The ground state's angular momentum in a quantum ring in a non-uniform field

The Hamiltonian H = (−i∇ − A)² − 6r² acts on the continuum ring 1/3 < r < 1, with ψ = 0 at r = 1/3 and ψ = 0 at r = 1. The field is B = −4 + 4r², in the hole too, so A_φ = −2r + r³. Which angular factor e^(imφ) has the lowest level E, and what is E?

Bounds are rounded outwards (lower ones down, upper ones up). Gaps come from the printed numbers.

The enclosed flux is Φ = −2r² + r⁴ quanta, and sector m has the potential (m − Φ)²/r² − 6r². Since −1 ≤ Φ ≤ −17/81, any m < −1 or m > 0 has a higher potential everywhere than the nearer of those two, and can't be lowest. Put r = 1/3 + (2/3)x and call the radial function f(x). For f > 0 obeying the boundary conditions, a sector's lowest level lies within the range of Hf/f (Barta). When its numerator and denominator are expanded in x^j(1 − x)^(n − j), with n the larger degree, Hf/f is a weighted mean of the ratios of their coefficients. Numerical solutions suggest separating the sectors at 19.6.

m = −1: Hf = [−(6561 + 26244x + 26244x²)f″ − (13122 + 26244x)f′ + (14440 − 48320x − 54848x² − 21248x³ − 30080x⁴ − 20480x⁵ − 2048x⁶ + 4096x⁷ + 1024x⁸)f]/(2916 + 11664x + 11664x²).
  f = x(1 − x)(24 + 6x² − 39x³ + 41x⁴ − 23x⁵ + 6x⁶), f′ = 24 − 48x + 18x² − 180x³ + 400x⁴ − 384x⁵ + 203x⁶ − 48x⁷,
  Hf/f = (685038 + 2372610x + 4647066x² − 3292794x³ − 4424507x⁴ + 8487006x⁵ − 5264712x⁶ + 624480x⁷ − 131328x⁸ − 85440x⁹ + 26496x¹⁰ + 26112x¹¹ − 32256x¹² + 512x¹³ + 3072x¹⁴)/(34992 + 139968x + 148716x² − 21870x³ − 132678x⁴ − 21870x⁵ + 113724x⁶ − 99144x⁷ + 34992x⁸).
The ratios are 685038/34992 ≈ 19.58, 11963142/629856 ≈ 18.99, 97829454/5152572 ≈ 18.99, 486889410/25417314 ≈ 19.16, 1630350613/84499848 ≈ 19.29, 3873355012/200297124 ≈ 19.34, 6739720371/349172046 ≈ 19.30, 8749401588/454945572 ≈ 19.23, 8541776160/445401504 ≈ 19.18, 6256004382/326177928 ≈ 19.18, 3386987460/175898952 ≈ 19.26, 1312615530/67716810 ≈ 19.38, 342517005/17583480 ≈ 19.48, 53275320/2755620 ≈ 19.33, 3641355/196830 ≈ 18.50, all below 19.6.

m = 0: Hf = [−(6561 + 13122x)f″ − 13122f′ − (788 + 5272x + 13200x² + 15584x³ + 9280x⁴ + 1920x⁵ − 1792x⁶ − 512x⁷)f]/(2916 + 5832x).
  f = x(1 − x)(10 − 2x² − 5x³ + 4x⁴ − x⁵), f′ = 10 − 20x − 6x² − 12x³ + 45x⁴ − 30x⁵ + 7x⁶,
  Hf/f = (297866 + 511642x + 197228x² − 792388x³ + 299893x⁴ + 28834x⁵ + 33436x⁶ + 3112x⁷ − 7760x⁸ − 4192x⁹ + 3264x¹⁰ + 128x¹¹ − 256x¹²)/(14580 + 29160x − 2916x² − 13122x³ − 8748x⁴ + 10206x⁵ − 2916x⁶).
The ratios are 297866/14580 ≈ 20.43, 4086034/204120 ≈ 20.02, 25484446/1280124 ≈ 19.91, 94850722/4769118 ≈ 19.89, 233908261/11770434 ≈ 19.87, 402321102/20288070 ≈ 19.83, 495096354/25052814 ≈ 19.76, 439752294/22338018 ≈ 19.69, 280373562/14275278 ≈ 19.64, 125526024/6375834 ≈ 19.69, 37628064/1888110 ≈ 19.93, 6823440/332424 ≈ 20.53, 570807/26244 ≈ 21.75, all above 19.6.

So the ground state has m = −1. Polynomials fitted to flatten Hf/f about the numerical energies, checked exactly, for it and for m = 0, which lies about 0.594 higher:
degree | E ≥ | E ≤ | m = 0 level ≥ | ≤ | E's gap/splitting | seconds
4 | 18.4 | 28.4 | 19.4 | 24.0 | 17 | 0.008
6 | 18.3 | 20.5 | 19.57 | 20.19 | 3.7 | 0.02
8 | 19.12 | 19.40 | 19.811 | 19.881 | 0.47 | 0.02
11 | 19.2456 | 19.2553 | 19.8434 | 19.8454 | 0.016 | 0.04
15 | 19.250295 | 19.250384 | 19.844343 | 19.844357 | 1.5e-4 | 0.06
20 | 19.25033901 | 19.25033923 | 19.844350132 | 19.844350157 | 3.7e-7 | 0.09

The candidate sectors' lowest levels are about 19.250 (m = −1) and 19.844 (m = 0). The commutator bound H ≥ B − 6r² gives only −6.

The lowest sector as B is scaled:
factor | m | lower | upper
0.3 | 0 | 18.9108 | 18.9110
0.55 | 0 | 19.1289 | 19.1290
0.85 | −1 | 19.4254 | 19.4255
1 | −1 | 19.2503 | 19.2504
1.1 | −1 | 19.1592 | 19.1593
So E is lower at factor 1 than at 0.85, although the field is stronger.